The monomer–dimer gas on a two-dimensional net with coordination 2 and 4

The infinite net has sites A, B and C in each cell (r₁,r₂). The bonds are A–A(0,1), A–B, A–C(−1,0), B–C, C–C(0,1) and their translates, where a bare letter means cell 0. Dimers cover bonds, no two sharing a site, with activity z = 2. Bound the pressure p = lim (ln Z)/N per site.

Bounds are rounded outwards (lower ones down, upper ones up). Gaps and percentages come from the printed numbers.

By Heilmann–Lieb the matching polynomial's roots are real, with squares x ≤ 4(4 − 1) = 12. So p is the mean of g(x) = ½ ln(1 + 2x), whose derivatives alternate in sign. By Godsil, ⟨xᵏ⟩ counts closed walks of length 2k on the tree of self-avoiding paths.

From A or C, the paths of 1, 2, … steps number 4, 10, 24, 56, 134, and the closed walks of 2, 4, … steps 4, 4² + 3×3 + 1 = 26, 4³ + 2×4×10 + 3×3² + 1² + 24 = 196, then 1588 and 13418.
From B, the paths of 1, 2, … steps number 2, 6, 18, 42, 94, and the closed walks of 2, 4, … steps 2, 2² + 2×3 = 10, 2³ + 2×2×6 + 2×3² + 18 = 68, then 526 and 4344.
With one ring of 4 bonds per cell, the mean first departs from that on the tree of all non-reversing paths at k = 4: 3710/3 − 8×1/3 = 1234.

For k = 0, 1, …, the moments mₖ = ⟨xᵏ⟩ begin 1, 10/3, 62/3, 460/3, 1234, 31180/3, 270308/3, 2390608/3. The means of (12 − x)xᵏ begin 26/3, 58/3, 284/3, 606, 13244/3, 103852/3.

A Gauss, Radau or Lobatto rule replaces the spectrum by a few weighted nodes with the same moments up to order K, fixing none, one or both ends of x's range as nodes. The others are the roots of a polynomial that is orthogonal under the weight which vanishes at those ends. The rule integrates a Hermite interpolant of g, whose remainder has one sign, so rules with a node at 0 give lower bounds and the others upper bounds.
K = 1: Lobatto gives (13/18) g(0) + (5/18) g(12), so p ≥ 0.447.
   Gauss gives g(10/3), so p ≤ 1.019.
K = 2: Radau gives (43/93) g(0) + (50/93) g(31/5), so p ≥ 0.697.
   Radau gives (338/381) g(29/13) + (43/381) g(12) ≈ 0.753 + 0.182, so p ≤ 0.935.
K = 3: Lobatto gives (335/852) g(0) + 0.5558 g(142/29) + (21/412) g(12) ≈ 0 + 0.661 + 0.082, so p ≥ 0.743.
   Gauss, from the roots of 43x² − 380x + 378, gives 0.6656 g(1.142) + 0.3344 g(7.695) ≈ 0.396 + 0.468, so p ≤ 0.864.
K = 4: Radau, from the roots of 189x² − 2125x + 4481, gives 0.2909 g(0) + 0.4707 g(2.812) + 0.2384 g(8.431) ≈ 0 + 0.4450 + 0.3436, so p ≥ 0.788.
   Radau, from the roots of 1005x² − 7699x + 6197, gives 0.60527 g(0.9139) + 0.37246 g(6.747) + 0.022274 g(12) ≈ 0.315 + 0.498 + 0.036, so p ≤ 0.849.
K = 5: Lobatto, from the roots of 6197x² − 62960x + 114043, gives 0.2614 g(0) + 0.4537 g(2.359) + 0.2752 g(7.801) + 0.009691 g(12) ≈ 0 + 0.3955 + 0.3866 + 0.0156, so p ≥ 0.797.
   Gauss, from the roots of 3911x³ − 53930x² + 180719x − 87530, gives 0.4863 g(0.5808) + 0.3326 g(4.350) + 0.18107 g(8.8581) ≈ 0.1874 + 0.3779 + 0.2652, so p ≤ 0.831.
K = 6: Radau, from the roots of 43765x³ − 709687x² + 3216310x − 3497323, gives 0.2095 g(0) + 0.39412 g(1.5913) + 0.2516 g(5.509) + 0.14480 g(9.1153) ≈ 0 + 0.2820 + 0.3128 + 0.2141, so p ≥ 0.808.
   Radau, from the roots of 536693x³ − 6835925x² + 20473430x − 8529389, gives 0.4502 g(0.4953) + 0.3329 g(3.801) + 0.2128 g(8.441) + 0.004065 g(12) ≈ 0.155 + 0.358 + 0.307 + 0.007, so p ≤ 0.827.

Gaps are relative to the last row's midpoint, p ≈ 0.817, and some odd K are skipped.
K | p ≥ | p ≤ | gap/p
6 | 0.808 | 0.827 | 2.3%
7 | 0.811 | 0.822 | 1.3%
8 | 0.8146 | 0.8204 | 0.71%
10 | 0.8164 | 0.8185 | 0.26%
12 | 0.81708 | 0.81776 | 0.083%
14 | 0.81727 | 0.81752 | 0.031%
16 | 0.817344 | 0.817432 | 0.011%
These rules and 16 exact moments took 0.3 s. The Mayer series begins 10/3 − 62/3 + 1840/9 − 2468 ≈ −2281, with growing terms. Over a range of z, K = 8 gives:
z | p ≥ | p ≤
1/2 | 0.40629 | 0.40642
1 | 0.5925 | 0.5937
2 | 0.8146 | 0.8204
4 | 1.064 | 1.083
8 | 1.331 | 1.375
20 | 1.701 | 1.793

The covered share of the sites is ρ = ⟨zx/(1 + zx)⟩. Its derivatives in x alternate too, and the rules without the top node are Padé approximants. These are the first few.
ρ ≤ 10z/(3 + 10z) ≤ 0.8696
ρ ≥ 50z/(15 + 93z) ≥ 0.4975
ρ ≤ (430z + 1134z²)/(129 + 1140z + 1134z²) ≤ 0.7770
ρ ≥ (1890z + 9532z²)/(567 + 6375z + 13443z²) ≥ 0.6246
ρ ≤ (39110z + 296818z² + 262590z³)/(11733 + 161790z + 542157z² + 262590z³) ≤ 0.7311
K = 16 gives 0.69565 ≤ ρ ≤ 0.69631. The Bethe approximation, which ignores rings, gives p ≈ 0.81668, and that lies 0.081% of p below the lower bound.